Exact dimer ground states of a spin-½ chain with two dimers per cell

Each cell n ∈ ℤ has spins aₙ, bₙ, cₙ and dₙ of length ½ (ħ = 1), in that order. With Tₙ = aₙ + bₙ and Uₙ = cₙ + dₙ,

H = D + λV, D = Σₙ [0.5 Tₙ² + Uₙ²], V = Σₙ [bₙ·Uₙ + 2 aₙ₊₁·Uₙ].

Singlets on these dimers have energy 0. Bracket the range −λ₋ ≤ λ ≤ λ₊ in which no state is lower.

Bounds are rounded outwards (lower ones down, upper ones up). Percentages come from the printed bounds.

If C is a spin, or a sum of spins, outside a dimer of total spin T, and has length at most ℓ, then −r T²/2 ≤ C·T ≤ ℓ T²/2, with r = 1 for ℓ = ½ and ℓ + 1 otherwise, the triplet being the worst case. H ≥ 0 as long as each dimer's term in D pays for its terms in λV.

For λ > 0, the terms of V, grouped by dimer, obey (bₙ + aₙ₊₁)·Uₙ + aₙ₊₁·Uₙ ≥ −(2 + 1) Uₙ²/2, so λ₊ ≥ 2/3. H is also the sum of the translates of

0.5 T₂² + U₁² + λ[b₁·U₁ + 2 a₂·U₁],

which on b₁…b₂ first turns negative at |λ| = 0.8779 for total spin ½ and 1.5104 for 3/2 (and no sooner for any other), so λ₊ ≥ 0.877.

Any state with ⟨λV⟩ < 0 wins once |λ| > ⟨D⟩/|⟨V⟩|. Trial states that gained little or nothing are left out. As a product state that repeats every cell, couple b₁ with c₁ to a singlet, so that ⟨b₁·c₁⟩ = −3/4; likewise d₁ with a₂. Per cell this has ⟨D⟩ = 9/4 and ⟨V⟩ = −9/4, so λ₊ ≤ 1. The best state of a finite run, with singlets elsewhere, gives λ₊ ≤ 0.9760 on a₁…b₃ (total spin 0). Matrix-product states of bond dimension χ give λ₊ ≤ 2.6532/2.9567 ≤ 0.8974 (χ = 4) and 2.6138/2.9206 ≤ 0.895 (χ = 8). Sharing each term among its copies in a cluster, equally or optimally, gives these lower bounds on λ₊:

best cluster tried of each length | equal shares | optimized | short of 0.895 by | time
b₁…b₂ | 0.877 | 0.877 | 2.0% | 0.02 s
a₁…b₂ | 0.8857 | 0.8890 | 0.67% | 0.03 s
a₁…c₂ | 0.8857 | 0.8890 | 0.67% | 0.03 s
d₁…c₃ | 0.8857 | 0.8890 | 0.67% | 0.04 s
b₁…b₃ | 0.877 | 0.8934 | 0.18% | 0.1 s
c₁…d₃ | 0.781 | 0.8937 | 0.15% | 0.2 s
c₁…a₄ | 0.783 | 0.8941 | 0.10% | 0.7 s
c₁…b₄ | 0.842 | 0.8945 | 0.056% | 3 s

So 0.8945 ≤ λ₊ ≤ 0.895. The lower bound comes from the row c₁…b₄, and the upper from the state with χ = 8, by separate certificates that are not printed.

For λ < 0, the terms of −V, grouped by dimer, obey −(bₙ + aₙ₊₁)·Uₙ − aₙ₊₁·Uₙ ≥ −(1 + 1/2) Uₙ²/2, so λ₋ ≥ 4/3. H is also the sum of the translates of

0.5 T₂² + U₁² + λ[b₁·U₁ + 2 a₂·U₁],

which on b₁…b₂ first turns negative at |λ| = 8.7699 for total spin ½, 1.5425 for 3/2 and 2.0000 for 5/2, so λ₋ ≥ 1.542.

As a product state that repeats every two cells, point a₁, b₂, c₂, d₂ up and b₁, c₁, d₁, a₂ down. Per cell this has ⟨D⟩ = 5/2 and ⟨V⟩ = 3/2, so λ₋ ≤ 5/3. Finite runs give λ₋ ≤ 1.6423 on a₁…b₃ (total spin 0). Matrix-product states give λ₋ ≤ 2.3613/1.4751 ≤ 1.6008 (χ = 4), 2.3346/1.4646 ≤ 1.5941 (χ = 8) and 2.3317/1.4643 ≤ 1.5924 (χ = 16). Clusters give these lower bounds on λ₋:

best cluster tried of each length | equal shares | optimized | short of 1.5924 by | time
b₁…b₂ | 1.542 | 1.542 | 3.2% | 0.02 s
a₁…b₂ | 1.549 | 1.552 | 2.5% | 0.04 s
a₁…c₂ | 1.549 | 1.552 | 2.5% | 0.03 s
d₁…c₃ | 1.549 | 1.552 | 2.5% | 0.04 s
b₁…b₃ | 1.542 | 1.563 | 1.8% | 0.08 s
c₁…d₃ | 1.249 | 1.575 | 1.1% | 0.2 s
c₁…a₄ | 1.367 | 1.579 | 0.84% | 0.7 s
b₁…a₄ | 1.570 | 1.582 | 0.65% | 3 s

So 1.582 ≤ λ₋ ≤ 1.5924. The lower bound comes from the row b₁…a₄, and the upper from the state with χ = 16, by separate certificates that are not printed.